Gap at charge neutrality of a Dirac cone in a square superlattice with plane group p4gm

In the infinite plane, H = σ·p + U + mσz with p = −i∇ and

U = 0
m = 0.3 − 2 C₁
C₁ = sin 2x sin y − sin x sin 2y

The coordinates are the phases of the reciprocal basis vectors b₁ and b₂, the second anticlockwise of the first, and energies are in units of ħ|b₁| times the cone's velocity. Reciprocal vectors G = (h, j) have integer entries, and |G|² = h² + j². Number the bands in order as …, −1, 1, …, continuing from the bare cones. Bound Δ = min E₁(k) − max E₋₁(k).

Bounds, including those on ‖W‖ and |k| below, are rounded outwards (lower ones down, upper ones up). Percentages and bounds on Δ come from the printed numbers.

Subdivision bounds the two entries of W = U + mσz: −2.78 ≤ 0.3 − 2 C₁ ≤ 3.38 and −3.38 ≤ −0.3 + 2 C₁ ≤ 2.78. So ‖W‖ ≤ 3.38.

H has no lowest level, so a truncated matrix A gives no bound by itself. In the window |E| < 0.63, and for |k| ≤ 0.708, an omitted wave keeps a margin d = |G| − 0.708 − 3.38 − 0.63. If every d is positive, the omitted block of H − E has an inverse between ±1/d, even while W is being switched on. So by the Schur complement, with N states kept, bands −1 and 1 lie between levels N/2 and N/2 + 1 of A − R and the same levels of A + R, where R = Σ W|p⟩⟨p|W/d over the omitted states. A bound counts only if it falls inside the window. Where a coarse search puts the edges:

states | least d | E₋₁ at Γ, in A | certified | E₁ at Γ, in A | certified
18 | (√4 − 0.708) − 4.01 ≈ −2.72 | −0.3000 | no bound | 0.3000 | no bound
42 | (√8 − 0.708) − 4.01 ≈ −1.89 | −0.1521 | no bound | 0.1521 | no bound
90 | (√16 − 0.708) − 4.01 ≈ −0.72 | −0.1707 | no bound | 0.1707 | no bound
162 | (√26 − 0.708) − 4.01 ≈ 0.38 | −0.1867 | [−0.236, −0.143] | 0.1867 | [0.143, 0.236]
274 | (√45 − 0.708) − 4.01 ≈ 1.99 | −0.1848 | [−0.1858, −0.1838] | 0.1848 | [0.1838, 0.1858]

In A, E₋₁ is too low with 18 or 162 states and too high with 42 or 90 states, and E₁ is too low with 42 or 90 states and too high with 18 or 162 states. The lattice's symmetries, with the spin turned to match and time reversed for each reflection, leave 1/8 of the zone, a triangle with corners Γ = (0, 0), X = (1/2, 0) and M = (1/2, 1/2).

k | bare cones | E₋₁ | E₁
Γ | 0, 0 | [−0.186, −0.183] | [0.183, 0.186]
X | −0.50, 0.50 | [−0.431, −0.426] | [0.426, 0.431]
M | −0.71, 0.71 | [−0.542, −0.536] | [0.536, 0.542]

A is affine in k. On a triangle, the top Ritz value of A + R in the centre's states up to band −1 is convex, and so greatest at a corner. Six triangles give E₋₁ ≤ −0.176:

corners | top Ritz value there
Γ, (1/8, 0), (1/16, 1/16) | −0.176, −0.202, −0.193
(1/16, 1/16), (1/8, 0), (1/8, 1/8) | −0.194, −0.202, −0.225
(1/8, 0), (1/4, 0), (1/8, 1/8) | −0.204, −0.261, −0.218
(1/8, 1/8), (1/4, 0), (1/4, 1/4) | −0.224, −0.248, −0.320
(1/4, 0), X, (1/4, 1/4) | −0.261, −0.410, −0.297
(1/4, 1/4), X, M | −0.320, −0.372, −0.501

For E₁, add to A − R a large multiple of the projector on the centre's states up to band −1. By its rank, the least eigenvalue is still at most the level that bounds E₁. That is concave, and so least at a corner. Six triangles give E₁ ≥ 0.176:

corners | least eigenvalue there
Γ, (1/8, 0), (1/16, 1/16) | 0.176, 0.202, 0.193
(1/16, 1/16), (1/8, 0), (1/8, 1/8) | 0.194, 0.202, 0.225
(1/8, 0), (1/4, 0), (1/8, 1/8) | 0.204, 0.261, 0.218
(1/8, 1/8), (1/4, 0), (1/4, 1/4) | 0.224, 0.248, 0.320
(1/4, 0), X, (1/4, 1/4) | 0.261, 0.410, 0.297
(1/4, 1/4), X, M | 0.320, 0.372, 0.501

Conversely, E₋₁ ≥ −0.1858 at Γ and E₁ ≤ 0.1858 there too, so Δ ≤ 0.3716. The slack is the distance to that, as a share of its size. Now bisect the worst cell repeatedly, each half keeping its parent's bound if that is better.

triangles | max E₋₁ ≤ | min E₁ ≥ | Δ ≥ | slack | time
6 + 6 | −0.176 | 0.176 | 0.352 | 5.3% | 2.1 s
24 + 24 | −0.1838 | 0.1838 | 0.3676 | 1.1% | 8.5 s

So 0.3676 ≤ Δ ≤ 0.3716. Discarding the cells whose bounds rule them out puts the maximum within 0.063 of Γ and the minimum within 0.063 of Γ, up to symmetry.